A renormalized lower bound for a spin-½ chain with XYY, YYX, YIY, XZ and ZX terms

Each site n ∈ ℤ has a spin ½, with Pauli matrices Xₙ, Yₙ, Zₙ, and

H = Σₙ [−XₙYₙ₊₁Yₙ₊₂ − YₙYₙ₊₁Xₙ₊₂ − 0.5 YₙYₙ₊₂ − XₙZₙ₊₁ − ZₙXₙ₊₁].

Bound the ground-state energy per site, e, by consistent marginals that a matrix-product tensor compresses.

Bounds are rounded outwards (lower ones down, upper ones up). Gaps come from the printed numbers.

Take the matrix-product state with A(↑) = [[8, −2], [2, −2]] and A(↓) = [[4, 5], [−5, 3]]. On the entries 11, 12, 22 of a symmetric M, its transfer map M → ΣAMAᵀ is [[80, 8, 29], [−4, −33, 19], [29, −38, 13]], with leading eigenvalue 90.68. Contracting with the left and right fixed points [[0.734, −0.017], [−0.017, 0.266]] and [[0.734, 0.017], [0.017, 0.266]] (shown rounded) gives ⟨XₙYₙ₊₁Yₙ₊₂⟩ = 0.44285, ⟨YₙYₙ₊₁Xₙ₊₂⟩ = 0.44285, ⟨YₙYₙ₊₂⟩ = 0.12452, ⟨XₙZₙ₊₁⟩ = 0.55279 and ⟨ZₙXₙ₊₁⟩ = 0.55279, so e ≤ −2.0535. Bond dimension χ = 32 gives e ≤ −2.07506. The best product state found has −1.30556, which puts the correlation energy at about 0.76950. Gaps to −2.07506, in brackets below, are fractions of that.

Minimizing the energy over density matrices of a window whose left and right marginals agree gives e ≥ −2.779 on 3 sites (91%), −2.179 on 4 (14%), −2.114 on 5 (5.1%), −2.111 on 6 (4.7%) and −2.0802 on 7 (0.67%), the last in 2 s.

Beyond six sites, keep only ω = (1⊗W⊗1)ρ(1⊗W⊗1)ᵀ, of side 4χ², where W sends the inner spins to the product of their matrices: ↑↑ → [[60, −12], [12, 0]], ↑↓ → [[42, 34], [18, 4]], ↓↑ → [[42, −18], [−34, 4]], ↓↓ → [[−9, 35], [−35, −16]], and so on. If R and L multiply in one more spin's matrix on the right and on the left, the next length's ω′ ⪰ 0 has tr_right ω′ = (1⊗R)ω(1⊗R)ᵀ and tr_left ω′ = (L⊗1)ω(L⊗1)ᵀ. The true state meets all these conditions whatever the tensor, so each entry below is a lower bound on e. A column ends when it stalls, closes the gap or grows costly.

sites | side of ρ | the tensor above | a χ = 3 tensor with energy −2.0660 | a χ = 4 tensor with energy −2.0729
8 | 256 | −2.0808 (0.75%), 0.2 s | −2.0796 (0.59%), 0.7 s | −2.0791 (0.53%), 6 s
12 | 4096 | −2.0794 (0.56%), 0.3 s | −2.0774 (0.30%), 2 s | −2.07601 (0.12%), 15 s
16 | 65536 | −2.0794 (0.56%), 0.5 s | −2.0773 (0.29%), 3 s | −2.07580 (0.096%), 28 s
24 | 2²⁴ | not run | −2.0773 (0.29%), 6 s | −2.07578 (0.094%), 61 s

Compression leaves a gap of 0.00072 at best in this table, 7.1 times smaller than the 0.00514 of seven full sites. A random χ = 2 tensor gives −2.105 (3.9%) on 12 sites. Altogether −2.07578 ≤ e ≤ −2.07506. The lower bound comes from the table's entry for 24 sites and χ = 4, and the upper from the state with χ = 32, by separate certificates that are not printed.

uncertified mean | optimum on 24 sites, χ = 4 | a trial state of large χ
XₙYₙ₊₁Yₙ₊₂ | 0.4469 | 0.4458
YₙYₙ₊₁Xₙ₊₂ | 0.4469 | 0.4458
YₙYₙ₊₂ | 0.1449 | 0.1444
XₙZₙ₊₁ | 0.5548 | 0.5556
ZₙXₙ₊₁ | 0.5548 | 0.5556